Ising model on the hcp lattice, with J₁, J₁′, J₃, J₄′ and J₅

The infinite hcp lattice consists of the integer points (x, y, z) with x − y ≡ 0 mod 3 for even z and x − y ≡ 1 mod 3 for odd z, with metric R² = x² + xy + y² + 2z². Each site has a spin σ = ±1, and H = Σ J σᵢσⱼ, counting each pair once, with couplings labelled by symmetry class.

class | R² | example | pairs per site
1 | 3 | (0,0,0) to (1,1,0), Δz = 0 | 3
1′ | 3 | (0,0,0) to (1,0,1), Δz = ±1 | 3
3 | 8 | (0,0,0) to (0,0,2) | 1
4′ | 9 | (0,0,0) to (3,0,0), Δz = 0 | 3
5 | 11 | (0,0,0) to (1,1,2) | 6

Bound the ground-state energy per site, E₀, for (J₁, J₁′, J₃, J₄′, J₅) = (−5, −1, 4, 4, 1), (8, −5, 1, −1, −1), (5, 1, 2, −1, 2) and (4, 2, 1, −1, 1).

With spatial averages C = ⟨σᵢσⱼ⟩, the energy per site is E = 3J₁C₁ + 3J₁′C₁′ + J₃C₃ + 3J₄′C₄′ + 6J₅C₅. An inequality that holds in every state of a small cluster can be averaged over all the cluster's symmetry images. That makes it a linear constraint on these moments in any configuration, periodic or not. Below, a, b, c, … are the values on a cluster's sites, in order, and brackets give the classes of their pairs. Each step adds a constraint that the last optimum violates, and minimizes E again. The steps were picked from a wider search, with the final certificate known.

For (−5, −1, 4, 4, 1), E = −15C₁ − 3C₁′ + 4C₃ + 12C₄′ + 6C₅. Term by term, E ≥ −40 at the moments (C₁, C₁′, C₃, C₄′, C₅) = (1, 1, −1, −1, −1).
On the triangle a (0,0,0), b (3,0,0), c (1,1,0) [ac, bc in class 1; ab in 4′], ⟨(a+b−c)²⟩ = 3 − 4C₁ + 2C₄′ ≥ 1, as the sum is odd, so L₁ = 1 − 2C₁ + C₄′ ≥ 0. It was −2 at the last optimum; now linear programming gives E ≥ −25 at (0, 1, −1, −1, −1).
On the triangle a (0,0,0), b (3,0,0), c (1,1,2) [ab in 4′; ac, bc in 5], (a+b+c)² ≥ 1 gives L₂ = 1 + C₄′ + 2C₅ ≥ 0. It was −2; now E ≥ −19 at (0, 1, −1, −1, 0).
On (0,0,0), (1,0,1), (0,0,2) [ab, bc in 1′; ac in 3], (a−b+c)² ≥ 1 gives L₃ = 1 − 2C₁′ + C₃ ≥ 0. It was −2; now E ≥ −16 at (0, 0, −1, −1, 0).
On (0,0,0), (3,0,0), (0,3,0) [all pairs in class 4′], (a+b+c)² ≥ 1 gives L₄ = 1 + 3C₄′ ≥ 0. It was −2; now E ≥ −15 at (1/3, 0, −1, −1/3, −1/3).
The certificate is E + 15 = (15/2)L₁ + 3L₂ + (3/2)L₃ + (1/2)L₄ + (5/2)(1 + C₃), in which no term is negative. From above, a search of periodic cells suggests σ = −1 only where x − y + 3z ≡ 0, 3, 7, 10 mod 12 (8-site cell). Per cell 8 of 24, 12 of 24, 8 of 8, 16 of 24 and 32 of 48 pairs are antiparallel, which matches the optimum, so E₀ = −15.
Relative to the ordering energy (a uniformly random configuration’s energy minus this one’s), 15, the gap went 167%, 67%, 27%, 6.7%, 0, and dropping one constraint reopens it to 67% (L₁), 27% (L₂), 20% (L₃) or 6.7% (L₄). For general couplings the multipliers are −3J₁/2 on L₁, 3J₅ on L₂, −3J₁′/2 on L₃, (J₁ + 2J₄′ − 2J₅)/2 on L₄ and (3J₁′ + 2J₃)/2 on (1 + C₃). Varying J₄′ alone, the proof holds for J₄′ ≥ 7/2. Below 7/2 the structure is beaten by σ = −1 only where z ≡ 0, 1 mod 4 (4-site cell), with moments (1, 0, −1, 1, −1).

For (8, −5, 1, −1, −1), E = 24C₁ − 15C₁′ + C₃ − 3C₄′ − 6C₅. With L₁ to L₄, E ≥ −47 at (−1, 1, 1, 1, 1).
On (0,0,0), (1,1,0), (−1,2,0) [all pairs in class 1], (a+b+c)² ≥ 1 gives L₅ = 1 + 3C₁ ≥ 0. It was −2; now E ≥ −31 at (−1/3, 1, 1, 1, 1).
On (0,0,0), (1,1,0), (1,0,1) [ab in 1; ac, bc in 1′], (a+b−c)² ≥ 1 gives L₆ = 1 + C₁ − 2C₁′ ≥ 0. It was −4/3; now E ≥ −67/3 at (−1/3, 1/3, −1/3, 1, 1).
On (0,0,0), (−1,2,0), (1,1,2) [ab in 1; ac, bc in 5], (a+b−c)² ≥ 1 gives L₇ = 1 + C₁ − 2C₅ ≥ 0. It was −4/3; now E ≥ −55/3 at (−1/3, 1/3, −1/3, 1, 1/3).
On the triangular bipyramid a (1,0,−1), b (2,−1,0), c (0,0,0), d (1,1,0), e (1,0,1) [bc, bd, cd in 1; ab, ac, ad, be, ce, de in 1′; ae in 3], ⟨(b+c+d−a−e)²⟩ = 5 + 6C₁ − 12C₁′ + 2C₃ ≥ 1, so L₈ = 2 + 3C₁ − 6C₁′ + C₃ ≥ 0. It was −4/3; now E ≥ −17 at (−1/3, 1/3, 1, 1, 1/3).
On a (0,0,0), b (1,1,0), c (−1,2,0), d (0,0,2), e (1,1,2) [ab, ac, bc, de in 1; ad, be in 3; ae, bd, cd, ce in 5], ⟨(a+b+c−d−e)²⟩ = 5 + 8C₁ − 4C₃ − 8C₅ ≥ 1, so L₉ = 1 + 2C₁ − C₃ − 2C₅ ≥ 0. It was −4/3; now E ≥ −15 at (−1/3, 1/9, −1/3, 1, 1/3).
The certificate is E + 15 = 4L₅ + (3/2)L₇ + (5/2)L₈ + (3/2)L₉ + 3(1 − C₄′). Take σ = +1 only where y + z ≡ 0 mod 3 (6-site cell). Per cell 12 of 18, 8 of 18, 4 of 6, 0 of 18 and 12 of 36 pairs are antiparallel, which matches the optimum, so E₀ = −15.
Relative to the ordering energy, 15, the gap went 213%, 107%, 49%, 22%, 13%, 0, and dropping one constraint reopens it to 53% (L₅), 6.7% (L₇), 22% (L₈) or 13% (L₉). As C₅ = 1/3 + (1/6)L₅ − (1/2)L₇, any configuration within ε of E₀ has 1/3 − (1/3)ε ≤ C₅ ≤ 1/3 + (1/24)ε.

For (5, 1, 2, −1, 2), E = 15C₁ + 3C₁′ + 2C₃ − 3C₄′ + 12C₅. With L₁ to L₉, E ≥ −25 at (−1/3, −1, −1, 1, −1).
On the sites of L₇, (a+b+c)² ≥ 1 gives L₁₀ = 1 + C₁ + 2C₅ ≥ 0. It was −4/3; now E ≥ −17 at (−1/3, −1, −1, 1, −1/3).
On the sites of L₃, (a+b+c)² ≥ 1 gives L₁₁ = 1 + 2C₁′ + C₃ ≥ 0. It was −2; now E ≥ −14 at (−1/3, 0, −1, 1, −1/3).
On (0,0,0), (1,1,0), (0,0,2) [ab in 1; ac in 3; bc in 5], (a+b+c)² ≥ 1 gives L₁₂ = 1 + C₁ + C₃ + C₅ ≥ 0. It was −2/3; now E ≥ −41/3 at (−1/3, −1/3, −1/3, 1, −1/3).
On a (0,0,0), b (1,1,0), c (1,0,1), d (2,−1,2), e (0,0,2) [ab, de in 1; ac, bc, cd, ce in 1′; ae in 3; ad, bd, be in 5], ⟨(a+b+c+d+e)²⟩ = 5 + 4C₁ + 8C₁′ + 2C₃ + 6C₅ ≥ 1, so L₁₃ = 2 + 2C₁ + 4C₁′ + C₃ + 3C₅ ≥ 0. It was −4/3; now E ≥ −38/3 at (−1/3, 0, −1/3, 1, −1/3).
On the sites of L₉, ⟨(a+b+c+d+e)²⟩ = 5 + 8C₁ + 4C₃ + 8C₅ ≥ 1, so L₁₄ = 1 + 2C₁ + C₃ + 2C₅ ≥ 0. It was −2/3; now E ≥ −71/6 at (−1/3, −1/6, 1/3, 1, −1/3).
On a (2,−1,0), b (0,0,0), c (1,1,0), d (1,0,1), e (0,0,2), f (1,1,2) [ab, ac, bc, ef in 1; ad, bd, cd, de, df in 1′; be, cf in 3; ae, af, bf, ce in 5], ⟨(2a+b+c+d+e+f)²⟩ = 9 + 12C₁ + 12C₁′ + 4C₃ + 12C₅ ≥ 1, so L₁₅ = 2 + 3C₁ + 3C₁′ + C₃ + 3C₅ ≥ 0. It was −1/6; now E ≥ −35/3 at (−1/3, −1/9, 1/3, 1, −1/3).
On a (2,−1,0), b (0,0,0), c (1,1,0), d (1,0,1), e (2,−1,2), f (0,0,2), g (1,1,2) [ab, ac, bc, ef, eg, fg in 1; ad, bd, cd, de, df, dg in 1′; ae, bf, cg in 3; af, ag, be, bg, ce, cf in 5], ⟨(a+b+c+d+e+f+g)²⟩ = 7 + 12C₁ + 12C₁′ + 6C₃ + 12C₅ ≥ 1, so L₁₆ = 1 + 2C₁ + 2C₁′ + C₃ + 2C₅ ≥ 0. It was −2/9; now E ≥ −34/3 at (−1/3, 0, 1/3, 1, −1/3).
The certificate is E + 34/3 = (7/3)L₅ + 4L₁₀ + (1/2)L₁₄ + (3/2)L₁₆ + 3(1 − C₄′). Take σ = −1 only where 4x + 3z ≡ 0, 1, 2, 6, 7, 11 mod 12 (12-site cell). Per cell 24 of 36, 18 of 36, 4 of 12, 0 of 36 and 48 of 72 pairs are antiparallel, which matches the optimum, so E₀ = −34/3.
Relative to the ordering energy, 34/3, the gap went 121%, 50%, 24%, 21%, 12%, 4.4%, 2.9%, 0, and dropping one constraint reopens it to 10% (L₅), 24% (L₁₀), 1.5% (L₁₄) or 2.9% (L₁₆). The simpler choice of σ = −1 only where 2x + 3z ≡ 0, 1, 2 mod 6 (6-site cell) has moments (−1/3, −1/9, 1, 1, −1/3), so the certificate's nonzero terms are L₁₄ = 2/3 and L₁₆ = 4/9, and it lies (1/2)·(2/3) + (3/2)·(4/9) = 1 above the lower bound.

For (4, 2, 1, −1, 1), E = 12C₁ + 6C₁′ + C₃ − 3C₄′ + 6C₅. With L₁ to L₁₆, E ≥ −10 at (−1/3, −1/3, 1, 1, −1/3).
On a (0,2,−1), b (2,−1,0), c (0,0,0), d (3,0,0), e (1,1,0), f (1,0,1) [bc, bd, be, ce, de in 1; ae, bf, cf, ef in 1′; ac, df in a further class 2, with R² = 6; ab, ad in a further class 4, with R² = 9; cd in 4′; af in 5], ⟨(a+b+2c−d+e+2f)²⟩ = 12 + 6C₁ + 18C₁′ − 4C₄′ + 4C₅, so L₁₇ = 6 + 3C₁ + 9C₁′ − 2C₄′ + 2C₅ ≥ 0. It was −2/3; now E ≥ −262/27 at (−1/3, −7/27, 23/27, 1, −1/3).
On a (2,−1,0), b (0,0,0), c (1,1,0), d (−1,2,0), e (0,−1,1), f (1,0,1), g (−1,1,1), k (2,1,1), l (0,2,1), m (0,0,2), o (1,1,2), p (−1,2,2), add these lines, whose means follow the arrows:
  2(bc + bd + cd + fg + fl + gl + mo + mp + op) → 18C₁
  3(em + ko) + 2(af + be + bf + bg + cf + ck + cl + dg + dl + fm + fo + gm + gp + lo + lp) → 36C₁′
  2(bm + co + dp) → 6C₃
  −2ad − 5(el + gk) → −12C₄′
  2(bo + bp + cm + cp + dm + do) → 12C₅
  2fp − (go + lm) → 0, in class 2
Over 2¹² states the least sum is −20, so L₁₈ = 10 + 9C₁ + 18C₁′ + 3C₃ − 6C₄′ + 6C₅ ≥ 0. It was −28/9; now E ≥ −26/3 at (−1/3, −1/9, 1, 1, −1/3).
The certificate is E + 26/3 = (7/3)L₅ + 2L₁₀ + (1/3)L₁₈ + (1 − C₄′). Take σ = −1 only where 2x + 3z ≡ 0, 1, 2 mod 6 (6-site cell). Per cell 12 of 18, 10 of 18, 0 of 6, 0 of 18 and 24 of 36 pairs are antiparallel, which matches the optimum, so E₀ = −26/3.
Relative to the ordering energy, 26/3, the gap went 15%, 12%, 0, and dropping one constraint reopens it to 13% (L₅), 15% (L₁₀) or 12% (L₁₈). For general couplings the multipliers are (3J₁ − J₁′ − 3J₅)/3 on L₅, (6J₅ − J₁′)/2 on L₁₀, J₁′/6 on L₁₈, (J₁′ − 2J₃)/2 on (1 − C₃) and −J₁′ − 3J₄′ on (1 − C₄′). Varying J₅ alone, the proof holds for 1/3 ≤ J₅ ≤ 10/3. Below 1/3 the structure is beaten by σ = −1 only where 4x + 3z ≡ 0, 1, 2, 4, 9, 11 mod 12 (12-site cell), with moments (−1/3, 0, −1, 1, 1/3).

The searches whose results were kept took 0.4 s, with candidate clusters and inequalities already listed.